Cutting 1-phenylhexatriene into fragments: lower bounds in the extended Hubbard model

The molecule is C₁₂H₁₂, with the SMILES C=CC=CC=Cc1ccccc1. Its 12 carbons, numbered in that order, have one π orbital each, and the 12 bonds are 1–2–…–12 and 7–12. The Hamiltonian is H = −Σ tᵢⱼhᵢⱼ + U Σ nᵢ↑nᵢ↓ + V Σ (nᵢ − 1)(nⱼ − 1), where hᵢⱼ = Σσ (c†ᵢσ cⱼσ + h.c.) hops along a bond. The hopping tᵢⱼ is 1.1 on 1–2, 3–4 and 5–6, 0.9 on 2–3, 4–5 and 6–7, and 1 on the other bonds, with U = 3 and V = 1 on the bonds.

We bound E₀, the lowest energy of this finite lattice model with 12 π electrons, using interacting pieces of at most six atoms.

Bounds are rounded outwards (lower ones down, upper ones up). Gaps and percentages come from the printed numbers.

From above, the best determinant found, which breaks spin symmetry with |n↑ − n↓| up to 0.35, gives −9.365 and a Lanczos vector of spin 0 over 853,776 determinants gives E₀ ≤ −10.432, with a hopping energy of −14.7. For a lower bound, put xᵢ = nᵢ − 1 and qᵢ = xᵢ²/2. Since Σxᵢ = 0, the on-site terms equal 3Σqᵢ. If H is cut into pieces, E₀ is at least the sum of their lowest eigenvalues, each taken over all electron numbers N and spins S (Anderson's bound).

Start with the bonds. Each term is shared equally among those of the 12 pieces that contain it. Like pieces share a row.

piece | how many | N, S | energy ≥
−1.1h₁₂ + 3q₁ + 1.5q₂ + x₁x₂ | 1 | 2, 0 | −1.6621
−0.9h₂₃ + 1.5(q₂ + q₃) + x₂x₃ | 2 | 2, 0 | −1.5673
−1.1h₃₄ + 1.5(q₃ + q₄) + x₃x₄ | 2 | 2, 0 | −1.9642
−0.9h₆₇ + 1.5q₆ + q₇ + x₆x₇ | 1 | 2, 0 | −1.6794
−h₇₈ + q₇ + (3/2)q₈ + x₇x₈ | 2 | 2, 0 | −1.8790
−h₈₉ + (3/2)(q₈ + q₉) + x₈x₉ | 4 | 2, 0 | −1.7656

So E₀ ≥ −1.6621 − 2×1.5673 − 2×1.9642 − 1.6794 − 2×1.8790 − 4×1.7656 = −21.2249. The pieces' ground states disagree: ⟨q₂⟩ is 0.182 in {1, 2} but 0.216 in {2, 3} (the symmetry-averaged trial state has 0.166). Moving a little of a term to the piece where it contributes the higher energy raises the sum.

The next table tunes the shares, then adds a free-electron piece that spans the whole graph (its minimum is −Σ|one-electron levels|), and then lets overlapping pieces trade terms Sᵢ·Sⱼ, xᵢxⱼ and longer hops that cancel in the sum. A piece that lies inside a larger one is dropped. A linking piece is a bond that those rings miss, with its neighbours if that makes at most six.

pieces | how many | atoms in each | equal | tuned | free piece | trades | gap/hopping energy | seconds
bonds | 12 | 2 | −21.225 | −21.187 | −14.587 | −14.587 | 28% | 1.5
stars (an atom and its neighbours) | 11 | 3–4 | −13.168 | −11.771 | −11.741 | −11.689 | 8.6% | 2.6
connected triples | 13 | 3 | −13.656 | −12.238 | −11.916 | −11.892 | 9.9% | 2.7
hexagons with linking pieces | 6 | 4–6 | −12.348 | −11.143 | −11.136 | −10.829 | 2.7% | 8.2
connected sets of four | 15 | 4 | −13.751 | −11.520 | −11.512 | −10.985 | 3.8% | 6.5
bonds with all their neighbours | 11 | 4–5 | −13.263 | −11.475 | −11.467 | −10.894 | 3.1% | 6.3

For the hexagons with linking pieces, the three steps remove 63%, 0.4% and 16% of the equal shares' gap.

Here is a whole certificate on the hexagons with linking pieces, with the shares from the column “tuned” rounded. A piece's slack is its mean in the trial state less its bound.

piece | copies | N, S | energy ≥ | slack
−1.1h₁₂ − 0.88h₂₃ − 0.32h₃₄ + 3(q₁ + q₂) + 2.01q₃ − 0.64q₄ + x₁x₂ + 1.01x₂x₃ + 0.08x₃x₄ | 1 | 3, 1/2 or 5, 1/2 | −2.265 | 0.087
−0.02h₂₃ − 0.04h₃₄ − 0.01h₄₅ + 0.06q₃ + 0.13q₄ + 0.02q₅ − 0.01x₂x₃ + 0.03x₃x₄ + 0.04x₄x₅ | 1 | 4, 0 | −0.069 | 0.009
−0.74h₃₄ − 0.69h₄₅ − 0.32h₅₆ + 0.93q₃ + 3.31q₄ + 1.45q₅ − 0.15q₆ + 0.89x₃x₄ + 0.82x₄x₅ + 0.03x₅x₆ | 1 | 4, 0 | −1.738 | 0.176
−0.2h₄₅ − 0.39h₅₆ − 0.06h₆₇ + 0.2q₄ + 0.97q₅ + 0.87q₆ − 0.05q₇ + 0.14x₄x₅ + 0.33x₅x₆ + 0.16x₆x₇ | 1 | 4, 0 | −0.652 | 0.067
−0.39h₅₆ − 0.84h₆₇ − 0.6(h₇₈ + h₇,₁₂) + 0.56q₅ + 2.28q₆ + 3.15q₇ + 0.23(q₈ + q₁₂) + 0.64x₅x₆ + 0.84x₆x₇ + 0.67(x₇x₈ + x₇x₁₂) | 1 | 4, 0 or 6, 0 | −2.139 | 0.268
−0.4(h₇₈ + h₇,₁₂) − (h₈₉ + h₉,₁₀ + h₁₀,₁₁ + h₁₁,₁₂) − 0.1q₇ + 2.77(q₈ + q₁₂) + 3(q₉ + q₁₀ + q₁₁) + 0.33(x₇x₈ + x₇x₁₂) + x₈x₉ + x₉x₁₀ + x₁₀x₁₁ + x₁₁x₁₂ | 1 | 6, 0 | −4.288 | 0.111

So E₀ ≥ −2.265 − 0.069 − 1.738 − 0.652 − 2.139 − 4.288 = −11.151. The slacks add up to 0.718, which is this certificate's gap up to rounding, and 37% of that lies in the piece on {5, 6, 7, 8, 12}. The best entry in the table of all the cuts gives −10.829 ≤ E₀ ≤ −10.432.